Raising a lower bound with cutting planes, one fixed square at a time: 7 electrons in 6 orbitals of the vinoxy radical

The vinoxy radical (C₂H₃O, SMILES [CH2]C=O, with its heavy atoms numbered from the left). Bond lengths in Å: C1–C2 1.41; C2–O 1.23; C1–H4 1.08. We keep 7 electrons in 6 localized ROHF/6-31G orbitals of the doublet, and freeze the other 16. Filled in the mean field: 1 = sp(O), 2 = σ(C1–H4), 3 = π(C2–O). Half filled: 4 = p(C1) − p(O). Empty: 5 = π*(C1–C2–O), 6 = σ*(C1–H4).

Let a_p and b_p remove an up and a down electron from orbital p, and E_pq = a_p†a_q + b_p†b_q. Then H = Σ h_pq E_pq + ½ Σ (pq|rs) (E_pq E_rs − δ_qr E_ps) is defined by these rounded integrals, with h_pq = h_qp and (pq|rs) = (qp|rs) = (rs|pq). Any others are set to zero. That can drop small repulsion integrals, apart from their mean field, which we add to h. With that and the rounding, this H is only a model of the active space. Energies are in millihartree.
h11 = −3410, h22 = −2699, h33 = −2860, h44 = −2335, h55 = −2309, h66 = −1765, h12 = −2, h16 = −16, h26 = −152, h34 = 172, h35 = −305, h45 = 173
(11|11) = 879, (11|22) = 195, (11|33) = 551, (11|44) = 269, (11|55) = 443, (11|66) = 191, (22|22) = 694, (22|33) = 236, (22|44) = 441, (22|55) = 288, (22|66) = 644, (33|33) = 535, (33|44) = 308, (33|55) = 485, (33|66) = 232, (44|44) = 479, (44|55) = 354, (44|66) = 429, (55|55) = 515, (55|66) = 285, (66|66) = 649
(13|13) = 62, (14|14) = 16, (15|15) = 43, (24|24) = 36, (25|25) = 8, (26|26) = 158, (34|34) = 56, (35|35) = 134, (45|45) = 73, (46|46) = 21, (56|56) = 6
(11|12) = 7, (11|16) = 14, (11|26) = 8, (11|34) = −137, (11|35) = 172, (11|45) = −124, (22|12) = −5, (22|16) = −5, (22|26) = 5, (22|34) = 54, (22|35) = −7, (22|45) = 92, (33|12) = 2, (33|16) = 6, (33|26) = 24, (33|34) = −76, (33|35) = 51, (33|45) = −92, (44|12) = −3, (44|16) = −2, (44|26) = 93, (44|34) = 45, (44|45) = 73, (55|16) = 3, (55|26) = 47, (55|34) = −21, (55|35) = −30, (55|45) = −55, (66|12) = −4, (66|16) = −5, (66|26) = −16, (66|34) = 53, (66|35) = −9, (66|45) = 89
(12|26) = −2, (12|34) = −2, (12|35) = 2, (12|45) = −2, (13|14) = −31, (13|15) = 50, (14|15) = −26, (16|34) = −4, (16|35) = 4, (16|45) = −4, (23|24) = 6, (23|25) = 3, (23|46) = 4, (23|56) = 2, (24|25) = 17, (24|36) = 4, (24|46) = 24, (24|56) = 12, (25|36) = 2, (25|46) = 11, (25|56) = 6, (26|34) = 20, (26|35) = −6, (26|45) = 32, (34|35) = −64, (34|45) = 49, (35|45) = −22, (36|46) = 4, (36|56) = 2, (46|56) = 11

E₀ is the lowest energy of this finite-basis H for 7 electrons with total spin 1/2. ⟨H⟩ is linear in the moments γ_pq = ⟨E_pq⟩ and Γ(pq|rs) = ⟨E_pq E_rs⟩ − δ_qr γ_ps, the spin-free one- and two-electron reduced density matrices (RDMs). As H is real, we can take the state to be real, with γ_pq = γ_qp and Γ(pq|rs) = Γ(rs|pq) = Γ(qp|sr). Minimizing ⟨H⟩ over all values of the moments that meet a chosen set of necessary conditions is a semidefinite program, and gives a lower bound (the variational 2-RDM method, or bootstrap).

Our operators are the excitations E_pq, the triplet excitations M_pq = √6 b_p†a_q, the singlet pairs S_pq = b_q a_p + b_p a_q, the triplet pairs T_pq = √6 a_q a_p, the hole pairs S† and T†, and c_p = √2 a_p and c†. The square roots only clear fractions. Averaging a state over all directions of its spin leaves γ and Γ unchanged, so we always do so, for trial states too. Then γ and Γ determine the averages of our operators' products. Normal ordering gives
⟨E_pq†E_rs⟩ = δ_pr γ_qs + Γ(qp|rs)
⟨S_pq†S_rs⟩ = Γ(pr|qs) + Γ(ps|qr)
⟨T_pq†T_rs⟩ = Γ(pr|qs) − Γ(ps|qr)
For holes, add 2δ_pq w_rs + 2δ_rs w_pq − δ_ps w_rq − δ_rq w_ps to each Γ(pq|rs), where w = δ − γ.

The N-representability conditions that we impose are:
- Sum rules, two for the number of electrons and one for the total spin: Σ γ_pp = 7, Σ_r Γ(pq|rr) = 6γ_pq and Σ Γ(pq|qp) = −12.
- Box bounds: 0 ≤ γ_pp ≤ 2, 0 ≤ Γ(pp|qq) ≤ 4, and any other γ is within ±1 and Γ within ±2.
- ⟨A†A⟩ ≥ 0 for each single operator A above.
- The square O†O has ⟨O†O⟩ ≥ 0 for every real combination O of the operators in a chosen basis, so that their moment matrix ⟨A†B⟩ is positive semidefinite. It has a block for each type of operator, and the constant 1 counts as type E. Complete blocks give the P (S, T), Q (S†, T†) and G (E, M) conditions.

This H is small enough to diagonalize, so we do that first. To make a trial state, we take the main kets of the exact lowest state, and optimize and round their amplitudes. This trial state, which we don't normalize, gives an upper bound. In its kets, pq creates the singlet pair a_p†b_q† + a_q†b_p†, pp creates a_p†b_p†, and a lone p creates a_p†.
ψ = 100|11 22 33 4⟩ − 16|11 22 55 4⟩ + 13|11 22 45 3⟩ − 10|11 22 44 3⟩ − 9|11 22 44 5⟩ − 9|11 33 66 4⟩ + 4|11 22 35 4⟩ + 3|11 33 46 2⟩ − 2|11 22 55 3⟩ − 2|11 26 33 5⟩ − 2|22 33 55 4⟩ − |11 25 33 6⟩ + |11 26 33 4⟩ + |11 26 44 3⟩ + |11 33 44 5⟩ − |11 45 66 3⟩ + |11 55 66 4⟩ − |22 33 44 5⟩
Its energy is U ≈ −12487.213, and its correlation energy, counted from its first ket, is 54. The orbitals hold 2.00, 1.98, 1.90, 1.02, 0.08 and 0.02 electrons. By the gap we mean U minus the lower bound, and by a gain or loss a rise or fall of the lower bound. We also solve with complete blocks beforehand, and use that bound and E₀ to judge our progress and decide when to stop.

We start with these operators in the basis:
Complete blocks: M, S
The bound is then −13497.

Instead of enlarging the basis, we now add cutting planes: single conditions ⟨O†O⟩ ≥ 0, in which O has up to 4 terms with fixed coefficients. The most violated cut on a few operators is the lowest eigenvector of their moment matrix at the minimizer. We also try 1 − θ times that matrix plus θ times the trial state's, which favours an O that nearly annihilates ψ. The eigenvectors are scaled and rounded to integers.

If the square averages to −v at the minimizer and to s in ψ, then moving the minimizer a fraction v/(v + s) of the way to ψ satisfies the cut. So its gain has the ceiling gap × v/(v + s). At each step we search all the operators, in the basis or not, for small sets that give a violated cut, and shortlist up to ten by cheap estimates that use ψ. We make their cuts for θ = 0, 0.5, 0.8 and 0.95, and discard any that the minimizer satisfies. We try the rest by solving again, and keep the best. Those that we show or work through are picked afterwards: the winner, and a random sample that favours cuts from the same set. Choices are made before rounding, and ties or very near ties are broken arbitrarily. Gains, losses and computed bounds follow from the rounded gaps, so a very small gain or loss shows as zero. Moments, matrix entries, weights and other diagnostics are each rounded from unrounded values, so they can disagree in the last digits, or show as zero when small. Numbers are computed in floating point unless they are called proved. Proved bounds are rounded outwards, and the windows between them come from the printed numbers. By the minimizer we mean the optimal moments, taken near their analytic centre if they aren't unique.

The dual solution is a certificate: it writes ⟨H⟩ as the bound plus nonnegative terms, such as weighted squares. A term's slack is its value in ψ, so the slacks add up to the gap and show where the bound, or ψ, falls short. In a tight certificate, an operator's square can therefore have a large weight only if the operator nearly annihilates ψ. A certificate's split into squares isn't unique, so squares that we quote in different places can come from different splits.

Step 1. The gap is 1010. We try 9 cuts, and show 5.
Terms with most slack, taking at most one from each block: the square of S33 + 0.83 S55 − 0.68 S45 + 0.59 S11 + … with weight 51 has 204; the square of M44 − 0.82 M35 − 0.69 M34 − 0.61 M54 + … with weight 47 has 203.
The minimizer has Γ(11|35) = −1.70 (−0.06 in ψ; coefficient 344 in ⟨H⟩, counting every term with this moment) and γ55 = 1.16 (0.08 in ψ). For A = T13† and B = T15†,
⟨A†A⟩ = 6 − 3γ11 − 3γ33 + Γ(11|33) − Γ(13|31) = 0
⟨A†B⟩ = −3γ35 + Γ(11|35) − Γ(13|51) = −3.16, ⟨B†B⟩ = 6 − 3γ11 − 3γ55 + Γ(11|55) − Γ(15|51) = 0
In ψ, these entries are 0; 0, 0.00.
θ | O | ⟨O†O⟩ | in ψ | ceiling | gain
0 | A + B | −6.3 | <0.01 | 1010 | 208
0 | E11 − E22 + E35 | −4.8 | 0.09 | 991 | 145
0.8 | 2 E11 − 2 E22 + 2 E35 + E53 | −31 | 1.0 | 978 | 174
0.8 | 5 T15 + T13 − T14 | −18 | 14 | 568 | 28
0 | T13† − T14† + T15† | −14 | <0.1 | 1010 | 387
We keep the square of T13† − T14† + T15†. Since T15† puts an electron into the nearly full sp(O), it nearly annihilates ψ, and its square averages to only 0.0003 there.

Step 2. The gap is 623. We try 11 cuts, and show 5.
Terms with most slack: the square of M34 + 0.78 M35 − 0.62 M44 + 0.53 M54 + … with weight 55 has 137; the square of S33 − 0.97 S45 + 0.88 S55 − 0.68 S34 + … with weight 30 has 116.
The minimizer has Γ(11|33) = 2.07 (3.80 in ψ) and Γ(13|51) = −0.52 (0.03 in ψ; coefficient 100 in ⟨H⟩). For A = S13† and B = S15†,
⟨A†A⟩ = 2 − γ11 − γ33 + Γ(11|33) + Γ(13|31) = 0
⟨A†B⟩ = −γ35 + Γ(11|35) + Γ(13|51) = −0.65, ⟨B†B⟩ = 2 − γ11 − γ55 + Γ(11|55) + Γ(15|51) = 0
In ψ, these entries are 0; 0, 0.00.
θ | O | ⟨O†O⟩ | in ψ | ceiling | gain
0 | A + B | −1.3 | <0.01 | 623 | 110
0.5 | 2 E22 − 2 E33 + 2 E45 + E54 | −19 | 1.4 | 580 | 67
0.8 | 2 S11† + 2 S35† − S34† | −6.6 | <0.01 | 623 | 43
0 | S13† − S14† + S15† | −2.6 | <0.01 | 623 | 159
0.8 | 5 T24† + 3 T25† + T23† − T46† | −49 | 4.6 | 570 | 61
We keep the square of S13† − S14† + S15†. Since S15† puts an electron into the nearly full sp(O), it nearly annihilates ψ, and its square averages to only 0.0001 there.

Step 3. The gap is 464. We try 16 cuts, and show 8.
Slack in each block or other part of the certificate, leaving out any that rounds to zero: single operators 14, M 242, S 208.
The minimizer has Γ(33|33) = 1.03 (1.87 in ψ) and Γ(33|34) = 0.37 (0.09 in ψ; coefficient −152 in ⟨H⟩). For A = S33†, B = S34†, C = S35† and D = S44†,
⟨A†A⟩ = 4 − 4γ33 + 2Γ(33|33) = 0
⟨A†B⟩ = −2γ34 + 2Γ(33|34) = 0.71, ⟨B†B⟩ = 2 − γ33 − γ44 + Γ(33|44) + Γ(34|43) = 0
⟨A†C⟩ = −2γ35 + 2Γ(33|35) = −0.59, ⟨B†C⟩ = −γ45 + Γ(33|45) + Γ(34|53) = 0.33, ⟨C†C⟩ = 2 − γ33 − γ55 + Γ(33|55) + Γ(35|53) = 0
⟨A†D⟩ = 2Γ(34|34) = −0.71, ⟨B†D⟩ = −2γ34 + 2Γ(34|44) = 0.24, ⟨C†D⟩ = 2Γ(34|54) = 0.11, ⟨D†D⟩ = 4 − 4γ44 + 2Γ(44|44) = 0
In ψ, these entries are 0.125; −0.034, 0.05; −0.03, 0.03, 0.02; 0, −0.006, −0.003, 0.00.
θ | O | ⟨O†O⟩ | in ψ | ceiling | gain
0 | 2A − 2B + C + D | −13 | 0.8 | 437 | 82
0.5 | A − B + C + D | −4.9 | 0.15 | 450 | 84
0.95 | 2C + A − B + D | −6.6 | 0.08 | 458 | 98
0 | E11 − E26 − E44 | −3.9 | 1.0 | 369 | 74
0.95 | 6 E26 + 6 E44 − 3 E11 + E62 | −103 | 1.0 | 460 | 69
0.8 | 5 E44 − 3 E11 + E62 | −20 | 3.3 | 398 | 36
0.8 | S33† − S34† + S35† | −3.3 | 0.14 | 445 | 66
0.8 | T34† − T35† | −2.7 | 0.05 | 456 | 48
We keep the square of 2 S35† + S33† − S34† + S44†.

Step 4. The gap is 366. We try 11 cuts, and show 5.
The minimizer has Γ(22|45) = −0.97 (−0.08 in ψ; coefficient 184 in ⟨H⟩) and Γ(33|45) = 0.75 (−0.02 in ψ; coefficient −184 in ⟨H⟩). For A = E22, B = E33, C = E45 and D = E54,
⟨A†A⟩ = γ22 + Γ(22|22) = 2.62
⟨A†B⟩ = Γ(22|33) = 2.76, ⟨B†B⟩ = γ33 + Γ(33|33) = 2.32
⟨A†C⟩ = Γ(22|45) = −0.967, ⟨B†C⟩ = Γ(33|45) = 0.746, ⟨C†C⟩ = γ55 + Γ(45|54) = 0.19
⟨A†D⟩ = Γ(22|45) = −0.97, ⟨B†D⟩ = Γ(33|45) = 0.746, ⟨C†D⟩ = Γ(45|45) = −0.42, ⟨D†D⟩ = γ44 + Γ(45|54) = 0.84
In ψ, these entries are 3.96; 3.77, 3.77; −0.075, −0.024, 0.07; −0.075, −0.02, 0.004, 1.00.
θ | O | ⟨O†O⟩ | in ψ | ceiling | gain
0 | A − B + C + D | −7.2 | 1.1 | 317 | 88
0.5 | 2A − 2B + 2C + D | −23 | 1.4 | 345 | 100
0.95 | 3C + 2A − 2B | −21 | 0.8 | 353 | 75
0 | T34† − T35† | −3.2 | 0.05 | 360 | 57
0.5 | 3 T34† − 3 T35† + T45† | −36 | 3.4 | 334 | 79
We keep the square of 2 E22 − 2 E33 + 2 E45 + E54. To see why E33 and E22 go together, note that E33|11 22 33 4⟩ = E22|11 22 33 4⟩. So this ket of ψ is annihilated by E33 − E22. Its square averages to 0.19 in ψ, against 3.8 for E33 alone.

Step 5. The gap is 266.4. We try 14 cuts, and show 4.
Slack by part: single operators 10, cuts 13, M 127, S 116.
Terms with most slack: the square of S35 + 0.91 S55 − 0.86 S45 + 0.61 S33 + … with weight 29 has 54; the square of M35 + 0.76 M34 − 0.64 M44 + 0.42 M45 + … with weight 38 has 50.
The minimizer has Γ(22|55) = 1.32 (0.16 in ψ) and Γ(33|66) = 0.75 (0.03 in ψ). For A = E22, B = E33, C = E55 and D = E66,
⟨A†A⟩ = γ22 + Γ(22|22) = 2.96
⟨A†B⟩ = Γ(22|33) = 2.87, ⟨B†B⟩ = γ33 + Γ(33|33) = 2.59
⟨A†C⟩ = Γ(22|55) = 1.32, ⟨B†C⟩ = Γ(33|55) = 0.41, ⟨C†C⟩ = γ55 + Γ(55|55) = 1.14
⟨A†D⟩ = Γ(22|66) = 0.09, ⟨B†D⟩ = Γ(33|66) = 0.75, ⟨C†D⟩ = Γ(55|66) = 0.71, ⟨D†D⟩ = γ66 + Γ(66|66) = 0.65
In ψ, these entries are 3.96; 3.77, 3.77; 0.16, 0.03, 0.13; 0.00, 0.034, 0.00, 0.03.
θ | O | ⟨O†O⟩ | in ψ | ceiling | gain
0 | A − B − C + D | −3.0 | 0.02 | 265 | 79.7
0 | 2 E11 − 2 E26 − 2 E44 − E62 | −22 | 5.4 | 214 | 43.8
0 | 2 T12† − T16† | −4.3 | <0.01 | 266 | 14.2
0.95 | 6 T24† − T36† | −9.1 | 1.3 | 233 | 7.6
We keep the square of E22 − E33 − E55 + E66. The sum E22 + E66 counts the electrons in σ(C1–H4) and σ*(C1–H4) together, and that number fluctuates much less than its parts: its variance is 0.00037 in ψ, against 0.033 for E66 alone.

Step 6. The gap is 186.7. We try 15 cuts, and show 4.
Slack by part: single operators 3, cuts 12, M 122, S 50.
Terms with most slack: the square of M35 + 0.5 M34 − 0.44 M44 + 0.42 M45 + … with weight 67 has 44; the square of S55 + 0.92 S35 − 0.84 S45 + 0.63 S33 + … with weight 19 has 35.
The minimizer has Γ(11|11) = 1.21 (2.00 in ψ) and Γ(13|15) = −0.38 (0.00 in ψ; coefficient 100 in ⟨H⟩). For A = S11† and B = S35†,
⟨A†A⟩ = 4 − 4γ11 + 2Γ(11|11) = 0
⟨A†B⟩ = 2Γ(13|15) = −0.77, ⟨B†B⟩ = 2 − γ33 − γ55 + Γ(33|55) + Γ(35|53) = 0.02
In ψ, these entries are 0.00; −0.004, 0.02.
θ | O | ⟨O†O⟩ | in ψ | ceiling | gain
0 | A + B | −1.5 | 0.01 | 185 | 26.9
0.95 | 3 S11† + 3 S35† + S33† | −18 | 0.2 | 185 | 36.1
0 | 2 T46 − T24 + T56 | −5.1 | 3.2 | 115 | 16.4
0.8 | T13† + T15† | −1.5 | <0.01 | 187 | 12.6
We keep the square of 3 S11† + 3 S35† + S33†.

Step 7. The gap is 150.6. We try 23 cuts, and show 7.
The minimizer has Γ(26|45) = −0.58 (−0.03 in ψ; coefficient 64 in ⟨H⟩) and Γ(34|45) = −0.72 (−0.20 in ψ; coefficient 98 in ⟨H⟩). For A = E26, B = E34, C = E54 and D = E62,
⟨A†A⟩ = γ66 + Γ(26|62) = 0.08
⟨A†B⟩ = Γ(26|43) = −0.28, ⟨B†B⟩ = γ44 + Γ(34|43) = 0.20
⟨A†C⟩ = Γ(26|45) = −0.58, ⟨B†C⟩ = Γ(34|45) = −0.72, ⟨C†C⟩ = γ44 + Γ(45|54) = 0.90
⟨A†D⟩ = Γ(26|26) = −0.42, ⟨B†D⟩ = Γ(26|34) = −0.40, ⟨C†D⟩ = Γ(26|54) = −0.30, ⟨D†D⟩ = γ22 + Γ(26|62) = 1.75
In ψ, these entries are 0.017; 0.005, 0.075; −0.028, −0.20, 1.005; −0.17, −0.02, 0.01, 1.98.
θ | O | ⟨O†O⟩ | in ψ | ceiling | gain
0 | 2A + 2B + 2C + D | −11 | 3.9 | 111 | 16.0
0.5 | 3A + 3B + 2C + D | −19 | 3.1 | 129 | 17.3
0.8 | 5A + 4B + 2C + D | −32 | 2.2 | 141 | 15.8
0.95 | 9A + 5B + 2C + D | −56 | 1.5 | 147 | 11.9
0.8 | 2 E26 + 2 E34 + E54 | −5.4 | 0.51 | 138 | 9.3
0.95 | 17 T46 + 17 T56 − T24 | −88 | 10 | 135 | 1.1
0.8 | 10 T24† − 3 T36† − T46† | −41 | 7.6 | 127 | 6.5
We keep the square of 3 E26 + 3 E34 + 2 E54 + E62.

Step 8. The gap is 133.3. We try 21 cuts, and show 7.
Slack by part: single operators 3, cuts 17, M 85, S 28.
The minimizer has Γ(26|44) = −0.52 (−0.01 in ψ; coefficient 186 in ⟨H⟩) and Γ(26|45) = −0.40 (−0.03 in ψ; coefficient 64 in ⟨H⟩). For A = E26, B = E44, C = E33 and D = E54,
⟨A†A⟩ = γ66 + Γ(26|62) = 0.10
⟨A†B⟩ = Γ(26|44) = −0.52, ⟨B†B⟩ = γ44 + Γ(44|44) = 1.58
⟨A†C⟩ = Γ(26|33) = 0.26, ⟨B†C⟩ = Γ(33|44) = 1.93, ⟨C†C⟩ = γ33 + Γ(33|33) = 2.99
⟨A†D⟩ = Γ(26|45) = −0.40, ⟨B†D⟩ = Γ(44|45) = −0.15, ⟨C†D⟩ = Γ(33|45) = 0.02, ⟨D†D⟩ = γ44 + Γ(45|54) = 1.02
In ψ, these entries are 0.0168; −0.012, 1.05; −0.019, 1.911, 3.77; −0.028, −0.034, −0.02, 1.00.
θ | O | ⟨O†O⟩ | in ψ | ceiling | gain
0 | 3A + 2B − C + D | −7.3 | 1.2 | 114 | 14.7
0.8 | 6A + 4B − 2C + D | −26 | 2.3 | 122 | 14.4
0.95 | 10A + 4B − 2C + D | −44 | 3.0 | 125 | 16.9
0.8 | 6 E26 + 4 E44 − 2 E33 + E62 | −29 | 1.7 | 126 | 14.1
0 | 2 S11† + 2 S33† + 2 S44† + S55† | −10 | 1.8 | 113 | 10.6
0.8 | 8 S22† + S66† | −9.2 | 0.42 | 127 | 2.7
0.8 | 2 S44† + S34† | −2.4 | 0.04 | 131 | 5.1
We keep the square of 10 E26 + 4 E44 − 2 E33 + E54. Note that E44|11 22 33 4⟩ = 0.5 E33|11 22 33 4⟩. So this ket of ψ is annihilated by E44 − 0.5 E33. Its square averages to 0.082 in ψ, against 1.1 for E44 alone.

Step 9. The gap is 116.4. We try 20 cuts, and show 7.
Terms with most slack: the square of M35 + 0.47 M34 + 0.45 M45 + 0.43 M26 + … with weight 58 has 32; the square of S55 − 0.54 S45 + 0.45 S33 + 0.39 S44 + … with weight 41 has 18; the square of E22 − E33 + E45 + 0.5 E54 with weight 24 has 9.
The minimizer has Γ(34|34) = −0.30 (0.00 in ψ; coefficient 56 in ⟨H⟩) and Γ(13|13) = −0.24 (0.01 in ψ; coefficient 62 in ⟨H⟩). For A = S11†, B = S33†, C = S44† and D = S55†,
⟨A†A⟩ = 4 − 4γ11 + 2Γ(11|11) = 0
⟨A†B⟩ = 2Γ(13|13) = −0.48, ⟨B†B⟩ = 4 − 4γ33 + 2Γ(33|33) = 0.48
⟨A†C⟩ = 2Γ(14|14) = −0.01, ⟨B†C⟩ = 2Γ(34|34) = −0.60, ⟨C†C⟩ = 4 − 4γ44 + 2Γ(44|44) = 0
⟨A†D⟩ = 2Γ(15|15) = −0.30, ⟨B†D⟩ = 2Γ(35|35) = −0.71, ⟨C†D⟩ = 2Γ(45|45) = −0.30, ⟨D†D⟩ = 4 − 4γ55 + 2Γ(55|55) = 3.21
In ψ, these entries are 0.00; 0.015, 0.125; 0, 0, 0.00; −0.07, −0.59, 0.01, 3.77.
θ | O | ⟨O†O⟩ | in ψ | ceiling | gain
0 | 2A + 2B + 2C + D | −8.8 | 1.8 | 97 | 8.1
0.5 | 3B + 3C + 2A + D | −16 | 1.3 | 108 | 7.7
0.8 | 4B + 4C + 3A + D | −30 | 1.1 | 112 | 6.9
0.95 | 6C + 5A + 5B + D | −59 | 1.2 | 114 | 6.3
0.95 | 3 S44† + S11† + S33† | −4.1 | 0.19 | 111 | 2.9
0.8 | 2 S44† + S22† + S33† | −3.5 | 0.16 | 111 | 5.9
0 | 5 S22† + S66† | −3.7 | 1.3 | 86 | 2.8
We keep the square of 2 S11† + 2 S33† + 2 S44† + S55†.

Step 10. The gap is 108.3. We try 19 cuts, and show 7.
The minimizer has γ44 = 1.21 (1.02 in ψ) and Γ(24|24) = −0.15 (0.00 in ψ; coefficient 36 in ⟨H⟩). For A = S22†, B = S44†, C = S11† and D = S34†,
⟨A†A⟩ = 4 − 4γ22 + 2Γ(22|22) = 0
⟨A†B⟩ = 2Γ(24|24) = −0.30, ⟨B†B⟩ = 4 − 4γ44 + 2Γ(44|44) = 0
⟨A†C⟩ = 2Γ(12|12) = 0.01, ⟨B†C⟩ = 2Γ(14|14) = 0.19, ⟨C†C⟩ = 4 − 4γ11 + 2Γ(11|11) = 0
⟨A†D⟩ = 2Γ(23|24) = −0.15, ⟨B†D⟩ = −2γ34 + 2Γ(34|44) = −0.274, ⟨C†D⟩ = 2Γ(13|14) = 0.19, ⟨D†D⟩ = 2 − γ33 − γ44 + Γ(33|44) + Γ(34|43) = 0.27
In ψ, these entries are 0.031; 0, 0.004; 0.00, 0, 0.002; 0.003, −0.006, −0.004, 0.05.
θ | O | ⟨O†O⟩ | in ψ | ceiling | gain
0 | 2A + 2B − C + D | −5.0 | 0.19 | 104 | 6.3
0.5 | 2B − C + A + D | −3.5 | 0.09 | 106 | 4.4
0.95 | 3B − 2C + A + D | −6.6 | 0.11 | 107 | 3.2
0.8 | 7 E26 + 7 E45 + 2 E43 + E44 | −20 | 2.5 | 96 | 3.2
0 | 2 S22† + 2 S44† + S34† | −3.9 | 0.18 | 104 | 4.9
0 | S22† + S44† | −0.60 | 0.035 | 102 | 2.6
0 | 5 S22† + S66† | −3.6 | 1.3 | 80 | 1.8
We keep the square of 2 S22† + 2 S44† − S11† + S34†.

Step 11. The gap is 102.0. We try 20 cuts, and show 7.
The minimizer has Γ(11|11) = 1.68 (2.00 in ψ) and Γ(13|14) = 0.09 (0.00 in ψ; coefficient −62 in ⟨H⟩). For A = S11†, B = S34† and C = S45†,
⟨A†A⟩ = 4 − 4γ11 + 2Γ(11|11) = 0
⟨A†B⟩ = 2Γ(13|14) = 0.18, ⟨B†B⟩ = 2 − γ33 − γ44 + Γ(33|44) + Γ(34|43) = 0.21
⟨A†C⟩ = 2Γ(14|15) = 0.30, ⟨B†C⟩ = −γ35 + Γ(34|45) + Γ(35|44) = −0.17, ⟨C†C⟩ = 2 − γ44 − γ55 + Γ(44|55) + Γ(45|54) = 0.82
In ψ, these entries are 0.0018; −0.0039, 0.051; 0.0185, −0.191, 0.98.
θ | O | ⟨O†O⟩ | in ψ | ceiling | gain
0 | 3A − 2B − C | −3.0 | 0.37 | 91 | 2.5
0.8 | 5A − 3B − C | −6.7 | 0.27 | 98 | 2.6
0.95 | 7A − 3B − C | −10 | 0.3 | 99 | 2.9
0 | 3 E26 + 2 E45 + E43 + E54 | −3.7 | 1.3 | 75 | 5.0
0.5 | 4 S11† + 3 S33† − 2 S45† + S55† | −8.4 | 2.6 | 78 | 1.4
0.95 | 2 S11† + 2 S35† − S34† | −1.4 | <0.01 | 102 | 2.0
0.8 | S13† + S15† | −0.22 | <0.001 | 102 | 2.2
We keep the square of 3 E26 + 2 E45 + E43 + E54. Note that E45|11 22 45 3⟩ = −2 E43|11 22 33 4⟩ and E45|11 22 35 4⟩ = E43|11 22 33 4⟩. In ψ, |11 22 45 3⟩, |11 22 35 4⟩ and |11 22 33 4⟩ have amplitudes 13, 4 and 100, so they cancel in E45 + 0.22 E43. Its square averages to 0.016 in ψ, against 0.071 for E45 alone.

Steps 12 to 17, showing only what we keep:
step | gap | θ | O | ⟨O†O⟩ | in ψ | ceiling | gain
12 | 97.0 | 0.95 | 7 S11† − 3 S34† − S45† | −11 | 0.3 | 94 | 3.7
13 | 93.3 | 0 | 3 E56 + 2 E36 − 2 E46 + E32 | −2.8 | 0.27 | 85 | 2.7
14 | 90.6 | 0.5 | 4 E35 − 2 E44 + E11 + E53 | −5.6 | 0.33 | 86 | 2.1
15 | 88.5 | 0.95 | 32 S11† − S45† + S55† | −42 | 0.6 | 87 | 4.3
16 | 84.2 | 0 | 3 S33† − 3 S34† − 2 S45† + S55† | −5.2 | 1.8 | 63 | 3.7
17 | 80.5 | 0.95 | 3 S35† − 2 S34† − S44† | −2.4 | 0.01 | 80 | 5.2

With 17 cuts, the bound is −12562.5 and the gap is 75.3. We stop here to keep the program small. These are the cuts' weights in the final certificate, and what each is now worth:
step | gain when added | weight now | loss if removed now
1 | 387 | 66 | 534
2 | 159 | 104 | 229
3 | 98 | 14 | 22.6
4 | 100 | 6.3 | 42.7
5 | 79.7 | 54 | 62.0
6 | 36.1 | 2.7 | 24.4
7 | 17.3 | 0.82 | 1.8
8 | 16.9 | 0.61 | 13.5
9 | 8.1 | 1.7 | 10.4
10 | 6.3 | 1.8 | 5.6
11 | 5.0 | 3.0 | 6.7
12 | 3.7 | 0.64 | 7.1
13 | 2.7 | 1.9 | 3.5
14 | 2.1 | 1.2 | 5.9
15 | 4.3 | 0.17 | 5.5
16 | 3.7 | 2.4 | 8.3
17 | 5.2 | 4.0 | 5.2
Putting the cuts' terms into the basis instead (32 more operators), so that the solver can choose the coefficients, leaves a gap of 12.79.

For comparison, we can always take the most violated cut that we find, with θ = 0. To offset the factors √6, we divide the violations in blocks M, T and T† by 3 before comparing them. That gives these cuts and gaps: E11 − E22 + E35 + E53 → 843; E11 − E22 − E43 − E45 → 561; 3 E26 + 3 E44 − 2 E11 + 2 E62 → 507; S11† + S33† − S34† + S35† → 441; E32 + E36 − E46 + E56 → 385; E22 − E33 + E45 + E66 → 313; S13† − S14† + S15† → 280.9; 4 S22† + 2 S44† + S66† → 274.5; 2 E26 + E45 + E54 + E62 → 271.1; 4 S22† − 3 S26† + S66† → 266.9. After as many cuts, the search above had 102.0.

Completing every block, which gives all of P, Q and G, would leave a gap of 6.63. Adding the T1 and T2 conditions as well, ⟨O†O + OO†⟩ ≥ 0 for every cubic O, would leave 1.216.

The sum-of-squares certificate for the conditions that we chose, rounded to rational numbers and verified in exact arithmetic, proves E₀ ≥ −12562.6.

With the trial state, we have proved −12562.6 ≤ E₀ ≤ −12487.2, a window of 75.4, or 1.4 times ψ's correlation energy. Our earlier diagonalization gave E₀ ≈ −12488.2, so the lower bound is off by 74.4 and the upper by 1.0.